Weighted clusters for the spin-1/2 J–Q model on the square-hexagon-dodecagon lattice, J = (1, 0.5, 0.5), Q = 1

Spins 1/2 sit on the infinite square-hexagon-dodecagon lattice (4.6.12). Its 2D cell has twelve sites (A1 to A12), and A10(−1,1) is A10 shifted by (−1,1) cells. Each cell's 18 bonds form three symmetry classes:
class 1, J₁ = 1: A1–A4, A2–A3, A5–A6, A7–A9, A8–A11, A10–A12 (making dimers)
class 2, J₂ = 0.5: A1–A2, A3–A4, A5–A11, A6–A8, A7–A10, A9–A12 (making dimers)
class 3, J₃ = 0.5: A1–A5, A2–A10(−1,1), A3–A8(0,1), A4–A9, A6–A7, A11–A12(−1,0) (making dimers)
H = Σ J Sᵢ·Sⱼ − Q Σ R counts each bond once, with Q = 1 and ħ = 1. Each cell has a term R on the rings A1–A2–A3–A4, A5–A6–A8–A11 and A7–A9–A12–A10. On a ring 1–2–3–4, R = Π₁₂Π₃₄ + Π₁₄Π₂₃, with the singlet projector Πᵢⱼ = 1/4 − Sᵢ·Sⱼ. Bound the ground-state energy per site, e.

Bounds are rounded outwards (lower ones down, upper ones up). Unless stated otherwise, gaps and percentages come from the printed numbers.

Let c₁, c₂, c₃ be the means of ⟨S·S⟩ over each class and r that of ⟨R⟩ over the rings. Then e = 0.5 c₁ + 0.25 c₂ + 0.25 c₃ − 0.25 r. One bond has S·S = −3/4, 1/4 at total spin 0, 1, with levels −0.75, 0.25 in class 1; −0.375, 0.125 in classes 2 and 3. R lies between 0 and 3/2. Term by term, e ≥ −(1/2) × 0.75 − 0.375 − (1/4) × 1.5 = −1.1250.

Any state bounds e from above. These repeat a unit along the given cell vectors, perhaps with commuting or disjoint gates on top, so that interval arithmetic can evaluate them on the infinite lattice.
optimized unit | repeated by | e ≤
twelve unentangled spins | (1,0) (0,1) | −0.375 + 10⁻⁶
two 12-site clusters | (1,0) (1,−2) | −0.7707
one 12-site cluster joined by three 4-site gates | (1,0) (0,1) | −0.7713

For Anderson's cluster bound, spread one cell's total couplings, 6 for c₁, 3 for c₂, 3 for c₃ and −3 for r, over the matching terms in a cluster, to make an operator W. Averaged over its symmetry copies, ⟨W⟩ = 12e in the ground state, so e ≥ λ/12 for its lowest eigenvalue λ. The weights can be tuned, and other terms added with weights that cancel over equivalent places, since neither changes that average. These are six of 49 clusters tried with tuned weights, each the best trade-off of bound and simplicity in its size range, except V, picked as a weaker contrast:
I, A1 with its three neighbours and three further sites: A1, A4, A5, A2, A3, A9, A6
II, A1 with its three neighbours and five further sites: A1, A4, A5, A2, A3, A9, A6, A10(−1,1), A11
III, a class-1 bond with two of its four neighbours and six further sites: A1, A4, A5, A9, A6, A7, A11, A12, A8, A10
IV, a hexagon with its six neighbours: A1, A4, A9, A7, A6, A5, A2, A3, A8, A10, A11, A12
V, a class-2 bond with its four neighbours and six further sites: A1, A2, A3, A4, A5, A10(−1,1), A6, A12(−1,1), A11, A7(−1,1), A8, A9(−1,1)
VI, a square with its four neighbours and eight further sites: A1, A2, A3, A4, A5, A9, A8(0,1), A10(−1,1), A6, A7, A11(0,1), A12(−1,1), A11, A12, A6(0,1), A7(−1,1)

The table has certified lower bounds on e, with the number of free weights in brackets. The gap is from a row's best bound to the best trial state's energy, relative to 0.7401, that state's depth below the infinite-temperature energy −0.03125.
cluster | sites | bonds by class | equal weights | tuned weights | added pair terms | added four-site terms | gap | seconds
I | 7 | 3+2+2 | −0.8044 | −0.7791 (4) | −0.7764 (11) | −0.7764 (32) | 0.69% | 0.2
II | 9 | 3+3+3 | −0.7785 | −0.7760 (6) | −0.7744 (20) | −0.7743 (92) | 0.41% | 3
III | 10 | 5+4+3 | −0.7929 | −0.7758 (4) | −0.7750 (12) | −0.7748 (105) | 0.47% | 1
IV | 12 | 6+6+3 | −0.7795 | −0.7748 (1) | none free | none free | 0.47% | 0.4
V | 12 | 6+6+2 | −0.7844 | −0.7779 (6) | −0.7773 (14) | not run | 0.81% | 0.6
VI | 16 | 6+6+6 | −0.7898 | −0.7739 (3) | −0.7737 (11) | not run | 0.32% | 32
On VI, tuned weights close 86% of the gap from −0.7898 and added pair terms 1.1%. The 9 sites of II beat the 12 of V by 0.003.

Number the sites of II from 1 to 9. Each row's terms share its weight evenly.
for | terms | equal weight | mean in a ground state of that W | tuned weight
c₁ | 1–2 | 2 | −0.602 | 5.5
c₁ | 3–7 | 2 | −0.677 | 0.9
c₁ | 4–5 | 2 | −0.605 | −0.4
c₂ | 1–4 | 1 | −0.367 | 1.7
c₂ | 2–5 | 1 | −0.368 | 0.7
c₂ | 3–9 | 1 | −0.255 | 0.6
c₃ | 1–3 | 1 | −0.057 | 1.4
c₃ | 2–6 | 1 | −0.081 | 1.1
c₃ | 4–8 | 1 | −0.078 | 0.5
r | 1–4–5–2 | −3 | 1.456 | −3
Equal weights let c₁ be −0.677 on 3–7 but −0.602 on the equivalent 1–2. Tuning gives these two terms the weights 0.90 and 5.5, and both means become −0.621 in a mixture of the tuned W's lowest states. For total Sᶻ = 1/2, 3/2, 5/2, 7/2, 9/2, W's lowest levels are −9.3113, −9.3113, −8.1328, −3.8910, 3.0000. With these rounded weights, interval Cholesky factorization proves W ≥ −9.3113, so e ≥ −0.7760.

That optimum still tells apart operators that the lattice makes equivalent. Added terms equalize the sets (a) and (b) in turn, each the best of up to four tried, using seven of the 14 further free weights.
set | added terms | mean just before its turn | weight
(a) | S·S on 1–6 | 0.052 | −0.65
(a) | S·S on 1–7 | 0.054 | −0.27
(a) | S·S on 2–3 | 0.053 | 0.21
(a) | S·S on 5–8 | 0.060 | 0.62
(a) | S·S on 6–7 | 0.138 | 0.09
(b) | S·S on 1–8 | 0.032 | −0.42
(b) | S·S on 1–9 | 0.031 | −0.22
(b) | S·S on 3–4 | 0.038 | 0.28
(b) | S·S on 5–6 | 0.056 | 0.36
The ten earlier weights are now 8.53, 0.42, −2.95, 4.07, −1.35, 0.28, 1.56, 0.81, 0.63, −3. With this rounding, W ≥ −9.2952, so e ≥ −0.7746, a gain of 0.0014. With unrounded weights, the two steps bring 62% and 38% of the gain. The table's −0.7744 comes from a separate certificate, with all 20 free weights tuned to seven decimals.

The best lower bound is the table's entry for VI with added pair terms, whose certificate isn't printed. So −0.7737 ≤ e ≤ −0.7713, which is 0.3963 to 0.3987 below the unentangled state's −0.375. Diagonalizing 12 sites with periods (1,0) (0,1) gives an uncertified −0.7741, which the lower bound rules out for the infinite lattice.
uncertified mean | optimum of cluster VI | best trial state | difference × coefficient in e
c₁ | −0.6234 | −0.6243 | −0.0005
c₂ | −0.3434 | −0.3454 | −0.0005
c₃ | −0.0466 | −0.0262 | 0.0051
r | 1.4579 | 1.4653 | −0.0019
The last column adds up to 0.0022, which differs from cluster VI's gap of 0.0024 owing to rounding.

Retuning cluster IV, without added terms, at other values of Q gives these bounds, beside its uncertified means:
Q | e ≥ | c₁ | c₂ | c₃ | r
0.25 | −0.5067 | −0.64 | −0.29 | −0.11 | 1.38
0.5 | −0.5946 | −0.64 | −0.31 | −0.08 | 1.42
0.75 | −0.6842 | −0.63 | −0.33 | −0.07 | 1.44
1.25 | −0.8661 | −0.61 | −0.36 | −0.05 | 1.46
1.5 | −0.9579 | −0.61 | −0.37 | −0.04 | 1.47
2 | −1.1423 | −0.59 | −0.39 | −0.03 | 1.48
Used as a trial state at another Q, the original ground state has energy e + (−0.25 r)(Q − 1), which can't be below that row's bound. Since e ≤ −0.7713, Q = 2 gives r ≤ (−1.1423 + 0.7713)/(−0.25) ≤ 1.484 and Q = 0.5 gives r ≥ (−0.5946 + 0.7713)/0.125 ≥ 1.413.